Error bounds on the valence population of As in AsH₃⁺

AsH₃⁺ has three equal bonds from As, spaced evenly about the z axis at the polar angle ∠HAsz, one of them in the yz plane. It has As–H = 1.51 Å and ∠HAsz = 73°. Ĥ is the Coulomb Hamiltonian of 7 electrons (28 more are frozen) in 7 orbitals: 7a₁² 5e⁴ 8a₁¹ of Hartree–Fock (ROHF) in cc-pVDZ, and the 3 virtual combinations closest to the STO-3G space. Its rounded integrals define a finite-basis problem, not the continuum one. Energies are in mEh, with totals counted from E(ROHF) = −2235.583 Eh. The spin-averaged Fock levels are 7a₁ −1113 (69% on As), 5e −804 (52% on H), 8a₁ −463 (93% on As), 9a₁ 52 (62% on H) and 6e 115 (53% on As). Percentages are uncertified weights of orbitals on sets of like atoms and, below, of vectors in excitations i → a of the ROHF determinant (only the largest are listed).

ψ is the lowest of 404 ²A′ states (in Cs), and A is the valence population of As, the number of electrons in its atomic orbitals. Operators are projected on these states. Atomic orbitals are the valence STO-3G functions, projected on the active orbitals and Löwdin-orthogonalized. Enclose ⟨A⟩ in ψ from the means E, a and standard deviations σ, Δ of Ĥ, A in trial states φ: configuration interaction with at most a given number of unpaired electrons, the seniority. A sharp floor under the second level may be used. Bounds are rounded outwards. Widths are taken from the printed bounds; other table entries, intermediate steps and diagnostics use unrounded values.

As an exception, ratios quoted in the text come from the printed numbers. Bounds on sin θ are rounded up, and the worst-case cos θ down.

The one-electron matrix of A has the rounded eigenvalues 0 (×3), 1 (×4). Filling the unrounded ones from either end with 4 up spins and 3 down spins gives A₋ = 1 ≤ A ≤ A₊ = 7. Shell by shell, ROHF gives 2×0.6902 (7a₁) + 4×0.4764 (5e) + 0.9304 (8a₁) ≈ 4.216. The determinant's Δ² = 4×0.499² (5e → 6e) + 2×0.438² (7a₁ → 9a₁) + 0.208² (8a₁ → 9a₁) + 0.147² (7a₁ → 8a₁) ≈ 1.20², and its σ² = 235² is 31% 5e² → 6e², 18% 7a₁ 5e → 9a₁ 6e and 13% 5e² → 9a₁ 6e. The second ²A′ level (90% 5e → 8a₁), rounded down, is β = 170. A verified Cholesky factorization of Ĥ − β plus a rank-one term proves that only ψ lies below it (this step needs the whole matrix, and is not timed below).

Write ψ = φ cos θ + χ sin θ, with χ ⊥ φ. Any admixture of levels above β adds to the spread of φ's energy, so (Temple, Eckart) tan θ ≤ σ/(β − E), which for seniority 1 is 187.9/(170 + 20.0): at worst, sin θ = 0.7032 and cos θ = 0.7109. If B ⪰ 0 has mean b in φ, Cauchy–Schwarz gives ⟨B⟩ ≥ ⟨ψ|B|φ⟩²/b ≥ (b cos θ − Δ sin θ)²/b for a positive bracket (Weinhold). Here a = 4.216 and Δ = 1.140. For B = A − 1 the bracket is 3.216×0.7109 − 1.140×0.7032 = 1.485, so ⟨A⟩ ≥ 1 + 1.485²/3.216 ≈ 1.68. For B = 7 − A the bracket is 2.784×0.7109 − 1.140×0.7032 = 1.177, so ⟨A⟩ ≤ 7 − 1.177²/2.784 ≈ 6.51.

The same steps for each trial state, with the milliseconds taken to find it, give:
φ | dimension | ms | E | σ | a | Δ | sin θ ≤ | lower | upper
ROHF | 1 | <0.1 | 0.0 | 235 | 4.216 | 1.20 | 0.810 | 1.25 | 6.85
seniority 1 | 100 | 0.5 | −20.0 | 188 | 4.216 | 1.14 | 0.704 | 1.68 | 6.51
seniority 3 | 280 | 3 | −29.9 | 155 | 4.209 | 1.12 | 0.613 | 2.06 | 6.18
seniority 5 | 390 | 6 | −46.7 | 16.5 | 4.198 | 1.05 | 0.0758 | 4.02 | 4.38

Every interval contains the ROHF value, 4.216, so the direction of the correlation shift is not decided. The net charge on As, 5 − ⟨A⟩, lies in [0.62, 0.98]. The width at seniority 5 is 21 times 0.0169, the distance from ROHF's 4.2165 to the uncertified true 4.1996.

Diagonalization (uncertified) gives E₀ = −46.81 and ⟨A⟩ = 4.1996, and locates the slack. For some of the trial states, the table compares the bound on sin θ that an exact E₀ would allow with the true value, and then shows what the error χ is made of and how much it changes ⟨A⟩:
φ | E − E₀ | Eckart's √((E − E₀)/(β − E₀)) | true sin θ | χ | unsigned cosine of χ and (A − a)φ | linear term, sin 2θ ⟨χ, Aφ⟩ | ⟨A⟩ − a
seniority 1 | 27 | 0.36 | 0.15 | 92% doubles | 0.045 | −0.015 | −0.017
seniority 3 | 17 | 0.28 | 0.11 | 95% doubles | 0.036 | −0.0091 | −0.0093
seniority 5 | 0.13 | 0.025 | 0.0080 | 96% triples | 0.10 | 0.0017 | 0.0017

At seniority 3, the bound on sin θ is 5.6 times the truth: it allows for an error only 217 above E₀, while the root-mean-square excitation is 1370. For seniority 3, (A − a)φ is 98% singles and χ mainly doubles, and taking the two as parallel overstates the linear term 28-fold.

With seniority 5's sin θ ≤ 0.0758, other observables are bounded too:
observable | range | ROHF | a | Δ | lower | upper
As–H spin correlation, the scalar product of the valence spins on the two atoms, averaged over the 3 such bonds | [−1.5, 0] | −0.35 | −0.44 | 0.409 | −0.51 | −0.37
As–H midpoint density, the density of all electrons halfway between those nuclei, averaged over the 3 such bonds (in a₀⁻³) | [0.058, 0.228] | 0.1794 | 0.1781 | 0.0274 | 0.1733 | 0.1825

Varying As–H, with new orbitals, seniority 5 gives:
As–H | β − E | σ | sin θ ≤ | range | a | Δ | lower | upper
1.30 Å | 262 | 15.3 | 0.0584 | [1, 7] | 4.09 | 1.11 | 3.95 | 4.23
1.51 Å | 217 | 16.5 | 0.0758 | [1, 7] | 4.20 | 1.05 | 4.02 | 4.38
1.80 Å | 145 | 18.4 | 0.127 | [1, 7] | 4.29 | 0.959 | 3.99 | 4.57
2.00 Å | 98 | 19.4 | 0.195 | [1, 7] | 4.30 | 0.891 | 3.84 | 4.74
2.40 Å | 37 | 19.2 | 0.462 | [1, 7] | 4.25 | 0.738 | 2.98 | 5.40